Cluster expansion of a lattice gas on the star lattice: how to share the energy among clusters

The infinite star lattice has sites (0,−5), (−5,0), (5,0), (3,1), (1,3), (0,5), repeated with periods (4,4) and (−4,8), with metric R² = x² + xy + y². Each site has an occupation n = 0 or 1, and H = Σ V nᵢnⱼ + Σ W nᵢnⱼnₖ + Σ Y nᵢnⱼnₖnₗ − Σ μ nᵢ, counting each pair once, with couplings labelled by symmetry class. W acts on every image of the equilateral triangle (4,−1), (5,0), (3,1) (1/3 per site). Y acts on every image of the 4-site cluster (4,−1), (5,0), (3,1), (1,3) (1 per site).

class | R² | example | pairs per site
1 | 3 | (5,0) to (3,1) | 1
2 | 4 | (3,1) to (1,3) | 1/2
3 | 13 | (5,0) to (1,3) | 2

Bound the ground-state energy per site, E₀, for (V₁, V₂, V₃, W, Y, μ) = (3, 2, 1, 1, 1, 2), (3, −1, 1, −2, −1, 4) and (4, −3, 1, 1, 1, 12).

Lower bounds given as decimals are rounded down. Gaps come from the printed bounds.

With spatial averages θ = ⟨n⟩, P = ⟨nᵢnⱼ⟩, T = ⟨nᵢnⱼnₖ⟩ and U = ⟨nᵢnⱼnₖnₗ⟩, the energy per site is E = V₁P₁ + (1/2)V₂P₂ + 2V₃P₃ + (1/3)WT + YU − μθ. If a cluster's energy ε averages to E over its symmetry images, then E₀ ≥ min ε. Equal shares divide each coefficient by the number of such terms in the cluster. Optimized shares, from a linear program, move weight between terms that are congruent under the lattice's symmetries. Consistent marginals also allow differences of congruent products that are not in H, which average to zero too. Every bound is checked exactly on all states. The clusters need not be nested, and a site's letter also stands for its value.

sites | cluster | terms in θ, P₁, P₂, P₃, T, U | states up to symmetry
6 | a (4,−3), b (4,−1), c (5,0), d (7,0), e (3,1), f (1,3) | 6, 3, 3, 6, 1, 3 | 20
7 | a (4,−1), b (5,0), c (7,0), d (3,1), e (8,1), f (1,3), g (0,5) | 7, 5, 2, 6, 1, 2 | 72
10 | a (4,−3), b (4,−1), c (5,0), d (7,0), e (3,1), f (1,3), g (−3,4), k (−1,4), l (0,5), m (0,7) | 10, 6, 5, 12, 2, 6 | 288
12 | a (5,−5), b (3,−4), c (4,−3), d (4,−1), e (9,−1), f (5,0), g (7,0), k (3,1), l (8,1), m (1,3), o (−1,4), p (0,5) | 12, 12, 3, 12, 4, 6 | 752

The 6-site cluster can be checked by hand. The table below lists its states up to symmetry, with their sums of the terms in θ, P₁, P₂, P₃, T, U, and their energies.
For (3, 2, 1, 1, 1, 2), equal shares for (θ, P₁, P₂, P₃, T, U) are (−1/3, 1, 1/3, 1/3, 1/3, 1/3), which gives ε₁ ≥ −1. Adding (1/6)(a + d + f) − (1/6)(b + c + e), which averages to 0, gives ε₁′ ≥ −1/2.
For (3, −1, 1, −2, −1, 4), equal shares are (−2/3, 1, −1/6, 1/3, −2/3, −1/3), which gives ε₂ ≥ −13/6. Adding (1/3)(a + d + f) − (1/3)(b + c + e), which averages to 0, gives ε₂′ ≥ −3/2.
For (4, −3, 1, 1, 1, 12), equal shares are (−2, 4/3, −1/2, 1/3, 1/3, 1/3), which gives ε₃ ≥ −25/3. Adding (4/3)(a + d + f) − (4/3)(b + c + e), which averages to 0, gives ε₃′ ≥ −7.

abcdef | sums of its terms | 3ε₁ | 6ε₁′ | 6ε₂ | 6ε₂′ | 6ε₃ | 6ε₃′
000000 | 0, 0, 0, 0, 0, 0 | 0 | 0 | 0 | 0 | 0 | 0
000001 | 1, 0, 0, 0, 0, 0 | −1 | −1 | −4 | −2 | −12 | −4
000010 | 1, 0, 0, 0, 0, 0 | −1 | −3 | −4 | −6 | −12 | −20
000011 | 2, 0, 1, 0, 0, 0 | −1 | −2 | −9 | −9 | −27 | −27
000101 | 2, 0, 0, 0, 0, 0 | −2 | −2 | −8 | −4 | −24 | −8
000110 | 2, 0, 0, 1, 0, 0 | −1 | −2 | −6 | −6 | −22 | −22
000111 | 3, 0, 1, 1, 0, 0 | −1 | −1 | −11 | −9 | −37 | −29
001010 | 2, 1, 0, 0, 0, 0 | 1 | 0 | −2 | −6 | −16 | −32
001011 | 3, 1, 1, 1, 0, 0 | 2 | 3 | −5 | −7 | −29 | −37
001111 | 4, 1, 2, 2, 0, 0 | 3 | 6 | −8 | −8 | −42 | −42
010101 | 3, 0, 0, 2, 0, 0 | −1 | −1 | −8 | −6 | −32 | −24
010110 | 3, 1, 0, 2, 0, 0 | 2 | 3 | −2 | −4 | −24 | −32
010111 | 4, 1, 1, 3, 0, 0 | 3 | 6 | −5 | −5 | −37 | −37
011010 | 3, 3, 0, 0, 1, 0 | 7 | 11 | 2 | −4 | −10 | −34
011011 | 4, 3, 1, 2, 1, 1 | 10 | 18 | −1 | −5 | −19 | −35
011111 | 5, 3, 2, 4, 1, 2 | 13 | 25 | −4 | −6 | −28 | −36
100101 | 3, 0, 0, 0, 0, 0 | −3 | −3 | −12 | −6 | −36 | −12
100111 | 4, 0, 1, 2, 0, 0 | −1 | 0 | −13 | −9 | −47 | −31
101111 | 5, 1, 2, 4, 0, 0 | 4 | 9 | −8 | −6 | −50 | −42
111111 | 6, 3, 3, 6, 1, 3 | 16 | 32 | −7 | −7 | −37 | −37

For (3, 2, 1, 1, 1, 2), take particles only at (−1,−3), (4,−3), (7,0), (−4,3), (1,3), (1,8), with periods (8,8), (−8,16) (24-site cell). Its moments (θ, P₁, P₂, P₃, T, U) are (1/4, 0, 0, 0, 0, 0), so E₀ ≤ −1/2. The table gives a lowest state of each cluster under equal shares, and its lower bounds. Gaps, in brackets, are relative to the ordering energy (a uniformly random configuration’s energy minus this one’s), 29/48 + 1/2 = 53/48. Consistent marginals gain nothing over optimized shares on these clusters. An entry “same” repeats the bound to its left.

sites | lowest state | equal | optimized
6 | 100101 | −1 (45%) | −1/2
7 | 1000101 | −6/7 (32%) | −1/2
10 | 1001001001 | −4/5 (27%) | −1/2
12 | 000100001001 | −1/2 | same

So E₀ = −1/2. On 6 sites equal shares pick 100101, which, averaged over the cluster's symmetries, gives ⟨b⟩ = 0 but ⟨a⟩ = 1, although these are congruent.

For (3, −1, 1, −2, −1, 4), take particles only where x + y ≡ 0 mod 2 (6-site cell). Its moments are (1/3, 0, 1/3, 0, 0, 0), so E₀ ≤ −3/2. Gaps, in brackets, are relative to the ordering energy, −49/48 + 3/2 = 23/48. Consistent marginals gain nothing over optimized shares on these clusters.

sites | lowest state | equal | optimized
6 | 100111 | −13/6 (139%) | −3/2
7 | 0001110 | −55/28 (97%) | −3/2
10 | 1011001011 | −34/15 (160%) | −3/2
12 | 001110001011 | −5/3 (35%) | −3/2

So E₀ = −3/2.

For (4, −3, 1, 1, 1, 12), take vacancies only where y ≡ 0 mod 2 (6-site cell). Its moments are (2/3, 1/3, 2/3, 1/3, 0, 0), so E₀ ≤ −7. Gaps, in brackets, are relative to the ordering energy, −229/48 + 7 = 107/48. Consistent marginals gain nothing over optimized shares on these clusters.

sites | lowest state | equal | optimized
6 | 101111 | −25/3 (60%) | −7
7 | 0111111 | −8.053 (47%) | −7
10 | 1111001111 | −44/5 (81%) | −7
12 | 011101101011 | −7 | same

So E₀ = −7.

The linear programs for the two largest clusters took 0.1 s on 10 sites and 0.2 s on 12 sites.